The best order of 5 unequal inverse-square repellers on a ring

5 classical particles move on a circle of radius 1: 1 of kind A (charge q = 2), 1 of kind B (charge q = 4), 1 of kind C (charge q = 6) and 2 of kind D (charge q = 9). A pair at chord distance r adds qq′/r². Find the order in the ground state, and enclose its energy E₀.

Bounds, including the cost of other orders, are rounded outwards (lower ones down, upper ones up), and the closest rival's energy down and its slack up. Percentages come from the printed bounds.

Clusters first. Each pair is best off diametrically opposite, which gives AB 1 × 2, AC 1 × 3, AD 2 × 4.5, BC 1 × 6, BD 2 × 9, CD 2 × 13.5, DD 1 × 20.25. So E₀ ≥ 85.25. The sum of a triple's three such pair energies has the minimum (certified as below) ABC 14.186 (×1), ABD 19.569 (×2), ACD 26.268 (×2), ADD 36.000 (×1), BCD 37.337 (×2), BDD 49.736 (×1), CDD 62.606 (×1). Each pair lies in 3 triples, and dividing the total by 3 gives E₀ ≥ 109.62. The 5 clusters of 4, divided by 3, give 133.48.

In a fixed cyclic order a pair's angle θ stays between 0 and 2π, and with r = 2 sin(θ/2) its energy has a second derivative of at least (1/8)qq′. Under shifts δ with Σqδ = 0, the pairs' Taylor terms ½ × (1/8)qq′(δ − δ′)² add up to (15/8)Σqδ², as Σq = 30. So trial angles with net torques G (per radian) bound their whole order by E ≥ E_trial − Σ (2/15)G²/q. Take ADBCD at 0, 65.5, 141.8, 209.6, 294.4 degrees. For each later particle, a row gives the distance, the pair energy and the torque on that particle, each calculated from the angles.
A₁ | 1.082, 15.3766, 23.906 | 1.89, 2.2398, 0.776 | 1.934, 3.2094, −0.848 | 1.083, 15.3349, −23.795
D₂ | 1.235, 23.5861, 30.026 | 1.903, 14.9168, 4.832 | 1.821, 24.4362, −11.11
B₃ | 1.115, 19.2877, 28.703 | 1.943, 9.5348, 2.324
C₄ | 1.349, 29.691, 32.516
particle | G | slack
A₁ | −0.039 | 0.00010
D₂ | 0.158 | 0.00037
B₃ | −0.225 | 0.0017
C₄ | 0.171 | 0.00065
D₅ | −0.065 | 6.3×10⁻⁵
The rows' pair energies sum to 36.1607 + 62.9391 + 28.8225 + 29.691. The minimum for ADBCD is therefore in [157.6104, 157.6133].

trial for ADBCD | lower | upper | gap/E₀
equal spacing | 124 | 162 | 24%
equilibrium rounded to 5° | 156.89 | 157.70 | 0.51%
equilibrium rounded to 1° | 157.536 | 157.626 | 0.057%
equilibrium rounded to 0.1° | 157.6104 | 157.6133 | 0.0018%
Measured from the final upper bound, the cluster bounds leave 46%, 30% and 15%.

The closest rival, ACDBD, taken at 0, 57.3, 141.9, 218.7, 295.3, has the torques −0.023, −0.095, 0.009, −0.016, 0.126, so it can't go below its energy less its slack, 157.801 − 0.001 = 157.8. Certifying all 6 orders (up to rotation and reflection) at their equilibria, in interval arithmetic, took under 0.01 s.
rank | order | spacings, each to the nearest degree | E, at least
1 | ADBCD | 66, 76, 68, 85, 66 | 157.6130
2 | ACDBD | 57, 85, 77, 77, 65 | 157.801
3 | ACBDD | 57, 67, 76, 95, 65 | 158.373
4 | ABDCD | 50, 76, 85, 85, 64 | 158.387
5 | ABCDD | 50, 67, 85, 95, 64 | 158.99
6 | ABDDC | 50, 75, 95, 84, 56 | 159.28
The first equilibrium's energy is at most 157.6131. So 157.6130 ≤ E₀ ≤ 157.6131, and the ground state is ADBCD. Any inequivalent order costs at least 0.18 more, about 0.11% of E₀.